Density-matrix bounds for P₂⁻ as its bond stretches, (11e, 8o)

The bond length is set to r = 1.7, 1.98, 2.4, 2.9, 3.4, 4 and 5 Å. At each point H is the Coulomb Hamiltonian of 11 electrons in the 8 natural orbitals of a ²B₃g CASSCF/cc-pVDZ solution, with 10 inner orbitals (3 ag, 1 b₂g, 1 b₃g, 3 b₁u, 1 b₂u, 1 b₃u) kept full. This finite model is defined by its integrals in double precision, and its lower bounds say nothing about the continuum.

Orbitals at 1.98 Å (D2h labels; main atomic weights):
1 (ag): mainly s (σ); P 3s 93%
2 (b₁u): mainly s (σ); P 3s 75%, P 3p 21%
3 (ag): σ; P 3p 98%
4 (b₂u), 5 (b₃u): π; P 3p 99%
6 (b₃g): π*; P 3p 98%
7 (b₂g): π*; P 3p 100%
8 (b₁u): σ*; P 3p 76%, P 3s 21%

E(r) is H's lowest doublet eigenvalue, in millihartree (mEh) from −681.452 hartree. The correlation energy will mean its depth below Φ, the high-spin determinant of these orbitals with most weight in that state. How do the lower bounds hold up along this path, and what do they prove about its shape?

Energy bounds are rounded outwards (lower ones down, upper ones up). The gaps and percentages that follow come from the printed numbers.

⟨H⟩ is linear in the one- and two-electron density matrices (the moments), so its minimum under conditions that every state obeys is a lower bound, here certified in interval arithmetic. The minimizing moments are called the optimum. With annihilators a, occupations n = a†a and their total N, ⟨B†B⟩ ≥ 0 for any linear combination B of monomials aa (D), a†a† (Q) or a†a (G). For aaa (T1) or a†aa (T2), the three-electron terms cancel in ⟨B†B + BB†⟩ ≥ 0. With S_z = S = 1/2, the sum rules are ⟨X(N↑ − 6)⟩ = ⟨X(N↓ − 5)⟩ = ⟨XS₊⟩ = 0 for X = 1 or a†a.

Full CI gives the trial state Ψ (²B₃g), which is numerically exact, so the gaps below are the lower bounds' own slack.
r | natural occupations | weight of Φ | correlation energy | E ≤
1.7 Å | 2.00 1.99 1.98 1.98 1.95 1.02 0.06 0.02 | 0.95 | 46.4 | 15.781
1.98 Å | 2.00 1.99 1.97 1.97 1.91 1.03 0.10 0.03 | 0.92 | 66.0 | −65.972
2.4 Å | 2.00 1.99 1.94 1.93 1.80 1.06 0.21 0.08 | 0.84 | 104 | −37.087
2.9 Å | 2.00 1.99 1.87 1.83 1.54 1.12 0.46 0.18 | 0.66 | 158 | 22.24
3.4 Å | 2.00 1.99 1.79 1.68 1.27 1.20 0.73 0.33 | 0.44 | 212 | 58.8
4 Å | 2.00 2.00 1.73 1.47 1.26 1.10 0.90 0.54 | 0.28 | 267 | 79.9
5 Å | 2.00 2.00 1.69 1.31 1.16 1.02 0.98 0.84 | 0.16 | 330 | 90.3
At 3.4 Å, 4 Å and 5 Å, Φ is a poor reference. It may lie well above the Hartree–Fock determinant, which would make the relative gaps there look smaller.

Lower bounds, with each gap as a share of the correlation energy:
r | DQ | DQG | DQG+T1 | DQG+T1+T2
1.7 Å | −122.9 (299%) | 11.95 (8.3%) | 12.76 (6.5%) | 15.648 (0.29%)
1.98 Å | −296 (349%) | −71.73 (8.7%) | −70.78 (7.3%) | −66.321 (0.53%)
2.4 Å | −441 (388%) | −47.12 (9.6%) | −45.74 (8.3%) | −38.554 (1.4%)
2.9 Å | −568 (374%) | 2.1 (13%) | 4.92 (11%) | 12.25 (6.3%)
3.4 Å | −660 (339%) | 27.5 (15%) | 29.7 (14%) | 33.8 (12%)
4 Å | −743 (308%) | 36.2 (16%) | 37.2 (16%) | 38.2 (16%)
5 Å | −843 (283%) | 34.8 (17%) | 35.1 (17%) | 35.3 (17%)
mean seconds | 0.1 | 0.2 | 0.5 | 2.9

Next is the DQG optimum, uncertified. An eigenvalue is the least value of a condition's mean square over B with coefficients of norm 1 (– if above −10⁻⁵). At 2.4 Å, 2.9 Å, 3.4 Å, 4 Å and 5 Å another doublet is so close that the optimum may resemble a mixture of states.
r | DQG gap | largest difference from Ψ's occupations | T1 eigenvalue | T2 eigenvalue | gap closed by T1
1.7 Å | 3.831 | 0.011 | −0.0023 | −0.0046 | 21%
1.98 Å | 5.758 | 0.023 | −0.0043 | −0.0081 | 16%
2.4 Å | 10.033 | 0.10 | −0.011 | −0.026 | 14%
2.9 Å | 20.14 | 0.34 | −0.040 | −0.070 | 14%
3.4 Å | 31.3 | 0.33 | −0.065 | −0.12 | 7.0%
4 Å | 43.7 | 0.34 | −0.10 | −0.17 | 2.3%
5 Å | 55.5 | 0.28 | −0.080 | −0.12 | 0.5%

At 1.98 Å, Ψ has the leading weights |22222100⟩ 0.920, |22220120⟩ 0.028, |22211210⟩ 0.020 (digits are occupations of that point's natural orbitals, in order). The DQG optimum violates T2, for example on orbitals 3 [σ], 7 [π*] and 8 [σ*]. For B = a†₇↓a₈↑a₃↑ (braces are anticommutators), {B†, B} = n₃↑(1−n₇↓)n₈↑ + (1−n₃↑)n₇↓(1−n₈↑) = n₇↓ − n₃↑n₇↓ + n₃↑n₈↑ − n₇↓n₈↑ has the mean 0.003 in Ψ, but −0.002 in that optimum. Alone, this inequality gives E ≥ −71.71, closing 0.3% of the gap.

That optimum also violates T1, for example on orbitals 2 [mainly s (σ)], 5 [π] and 7 [π*]. Take B₁ = a₅↓a₂↓a₂↑ and B₂ = a₇↓a₇↑a₅↓.
rounded mean of | Ψ | DQG
{B₁†, B₁} = n₂↑n₂↓n₅↓ + (1−n₂↑)(1−n₂↓)(1−n₅↓) = 1 − n₂↑ − n₂↓ − n₅↓ + n₂↑n₂↓ + n₂↑n₅↓ + n₂↓n₅↓ | 0.9514 | 0.9465
{B₂†, B₂} = n₅↓n₇↑n₇↓ + (1−n₅↓)(1−n₇↑)(1−n₇↓) | 0.0049 | 0.0021
{B₁†, B₂} = [n₅↓ + (1−n₅↓)]a†₂↑a†₂↓a₇↓a₇↑ = a†₂↑a†₂↓a₇↓a₇↑ | −0.0523 | −0.0560
In the last column the cross term's size exceeds the Cauchy–Schwarz limit √(0.9465×0.0021) = 0.0446. For B = B₁ + 13B₂, ⟨B†B + BB†⟩ = 0.9465 + 169×0.0021 − 26×0.0560 = −0.1546, against 0.4197 in Ψ. Alone, this 2×2 block gains next to nothing.

At 5 Å, where the DQG gap is largest in mEh, Ψ has the leading weights |22211111⟩ 0.167, |22212200⟩ 0.164, |22212020⟩ 0.155. The DQG optimum violates T1, for example on orbitals 3 [π], 5 [σ] and 8 [σ*]. For B = a₈↑a₅↓a₃↓, {B†, B} = n₃↓n₅↓n₈↑ + (1−n₃↓)(1−n₅↓)(1−n₈↑) = 1 − n₃↓ − n₅↓ − n₈↑ + n₃↓n₅↓ + n₃↓n₈↑ + n₅↓n₈↑ has the mean 0.046 in Ψ, but −0.044 in that optimum. Alone, this inequality gains next to nothing.

That optimum also violates T2, for example on orbitals 3 [π], 5 [σ] and 8 [σ*]. For B = a†₃↓a₈↓a₅↑, {B†, B} = (1−n₃↓)n₅↑n₈↓ + n₃↓(1−n₅↑)(1−n₈↓) = n₃↓ − n₃↓n₅↑ − n₃↓n₈↓ + n₅↑n₈↓ has the mean 0.047 in Ψ, but −0.055 in that optimum. Alone, this inequality gains next to nothing.

One point's lower bound and another's upper bound enclose E(5 Å) − E(1.98 Å), which the trial energies put at 156.272.
conditions | at least | at most | width over that
DQG | 34.8 − (−65.972) = 100.772 | 90.3 − (−71.73) = 162.03 | 39%
DQG+T1 | 35.1 − (−65.972) = 101.072 | 90.3 − (−70.78) = 161.08 | 38%
DQG+T1+T2 | 35.3 − (−65.972) = 101.272 | 90.3 − (−66.321) = 156.621 | 35%
DQG proves that 1.98 Å is the lowest of these points in this orbital space, whereas DQ cannot rule out 1.7 Å, 2.4 Å, 2.9 Å, 3.4 Å, 4 Å or 5 Å.